Barta and Temple with polynomials for a quadratic-plus-quartic potential in a disc

(a) A particle in the unit disc, with ψ = 0 on the boundary, has H = −∇² + V with V = 8r² − 12r⁴ (ħ²/2m = 1). E₀ is its lowest energy. Enclose E₀.
(b) As in (a), with V = 30r² − 12r⁴.

Bounds are rounded outwards (lower ones down, upper ones up), the second level without V is rounded down, and energy variances are rounded up. Gaps and percentages come from the rounded numbers as printed.

(a) The ground state has no node, so work among radial states. Here ∇²ψ = ψ″ + ψ′/r, with weight r.

If ψ > 0 inside, Barta's inequality gives E₀ ≥ inf U, where U = Hψ/ψ.

For ψ = (1 − r²)(1 − 3r²/10) = 1 − 13r²/10 + 3r⁴/10, Hψ = 26/5 + 16r²/5 − 112r⁴/5 + 18r⁶ − 18r⁸/5, and
  (1 − r)(1 + r)(10 − 3r²)(U − 26/5) = 498r²/5 − 1198r⁴/5 + 180r⁶ − 36r⁸ = r²(r² − 4/5)²(612/5 − 36r²) + r²(2658/125 − 518r²/25) ≥ 0
so E₀ ≥ 26/5 = 5.2.

For ψ = (1 − r²)(1 − 11r²/20 + 3r⁴/10) = 1 − 31r²/20 + 17r⁴/20 − 3r⁶/10, Hψ = 31/5 − 28r²/5 − 68r⁴/5 + 127r⁶/5 − 63r⁸/5 + 18r¹⁰/5, and
  (1 − r)(1 + r)(20 − 11r² + 6r⁴)(U − 31/5) = 401r²/5 − 1887r⁴/5 + 2726r⁶/5 − 252r⁸ + 72r¹⁰ = r²(r² − 1/2)²[72(r² − 5/4)² + 665/4] + (1369/20)r²(r² − 29/74)² ≥ 0
so E₀ ≥ 31/5 = 6.2.

Without V the second level of this sector is j² > 30, with j the second zero of the Bessel function of order 0. As
  V + 4 = 4 + 8r² − 12r⁴ = (1 − r²)(4 + 12r²) ≥ 0
H's second level is E₁ ≥ 30 − 4 = 26 = ρ. If E₁ ≥ ρ, then (H − E₀)(H − ρ) ≥ 0, so a state of mean energy η < ρ and variance σ² gives Temple's bounds η − σ²/(ρ − η) ≤ E₀ ≤ η.

For ψ = 1 − 4r²/3 + r⁴/3, (H − 7)ψ = −5/3 + 12r² − 25r⁴ + 56r⁶/3 − 4r⁸. Averaging over the normalized measure, ⟨rⁿ⟩ = 2/(n + 2). Then
  ‖ψ‖² = ⟨1 − 8r²/3 + 22r⁴/9 − 8r⁶/9 + r⁸/9⟩ = 1 − 4/3 + 22/27 − 2/9 + 1/45 = 38/135
  (ψ, (H − 7)ψ) = ⟨−5/3 + 128r²/9 − 374r⁴/9 + 56r⁶ − 335r⁸/9 + 104r¹⁰/9 − 4r¹²/3⟩ = −5/3 + 64/9 − 374/27 + 14 − 67/9 + 52/27 − 4/21 = −22/189
  ‖(H − 7)ψ‖² = ⟨25/9 − 40r² + 682r⁴/3 − 5960r⁶/9 + 3259r⁸/3 − 3088r¹⁰/3 + 4936r¹²/9 − 448r¹⁴/3 + 16r¹⁶⟩ = 25/9 − 20 + 682/9 − 1490/9 + 3259/15 − 1544/9 + 4936/63 − 56/3 + 16/9 = 6/35
so η = 7 + (−22/189)/(38/135) = 876/133 and σ² = (6/35)/(38/135) − (55/133)² < 0.439. Thus E₀ ≥ 876/133 − 0.439/(26 − 876/133) > 6.5638.

So 6.5638 ≤ E₀ ≤ 6.5865, a gap of 0.39% of the kinetic energy (5.79). Numerically (uncertified) E₀ ≈ 6.57147. On the same scale the lower bounds 5.2000, 6.2000 and 6.5638 miss it by 24%, 6.4% and 0.13%, and the upper by 0.26%.

(b) For ψ = (1 − r²)(1 − 7r²/5 + r⁴) = 1 − 12r²/5 + 12r⁴/5 − r⁶, Hψ = 48/5 − 42r²/5 − 48r⁴ + 504r⁶/5 − 294r⁸/5 + 12r¹⁰, and
  (1 − r)(1 + r)(5 − 7r² + 5r⁴)(U − 48/5) = 366r²/5 − 1776r⁴/5 + 552r⁶ − 294r⁸ + 60r¹⁰ = r²(r² − 1/2)²[60(r² − 39/20)² + 933/16] + (1323/80)r²(r² − 13/42)² ≥ 0
so E₀ ≥ 48/5 = 9.6.

As
  V = 30r² − 12r⁴ = r²(30 − 12r²) ≥ 0
H's second level is E₁ ≥ 30 = ρ.

For ψ = 1 − 3r²/2 + r⁴/2, (H − 11)ψ = −5 + 77r²/2 − 125r⁴/2 + 33r⁶ − 6r⁸. Averaging over the normalized measure, ⟨rⁿ⟩ = 2/(n + 2). Then
  ‖ψ‖² = ⟨1 − 3r² + 13r⁴/4 − 3r⁶/2 + r⁸/4⟩ = 1 − 3/2 + 13/12 − 3/8 + 1/20 = 31/120
  (ψ, (H − 11)ψ) = ⟨−5 + 46r² − 491r⁴/4 + 146r⁶ − 347r⁸/4 + 51r¹⁰/2 − 3r¹²⟩ = −5 + 23 − 491/12 + 73/2 − 347/20 + 17/4 − 3/7 = 23/420
  ‖(H − 11)ψ‖² = ⟨25 − 385r² + 8429r⁴/4 − 10285r⁶/2 + 26029r⁸/4 − 4587r¹⁰ + 1839r¹² − 396r¹⁴ + 36r¹⁶⟩ = 25 − 385/2 + 8429/12 − 10285/8 + 26029/20 − 1529/2 + 1839/7 − 99/2 + 4 = 2903/840
so η = 11 + (23/420)/(31/120) = 2433/217 and σ² = (2903/840)/(31/120) − (46/217)² < 13.4. Thus E₀ ≥ 2433/217 − 13.4/(30 − 2433/217) > 10.49.

So 10.49 ≤ E₀ ≤ 11.22, a gap of 12% of the kinetic energy (6.32). Numerically (uncertified) E₀ ≈ 10.771. On the same scale the lower bounds 9.60 and 10.49 miss it by 19% and 4.4%, and the upper by 7.1%.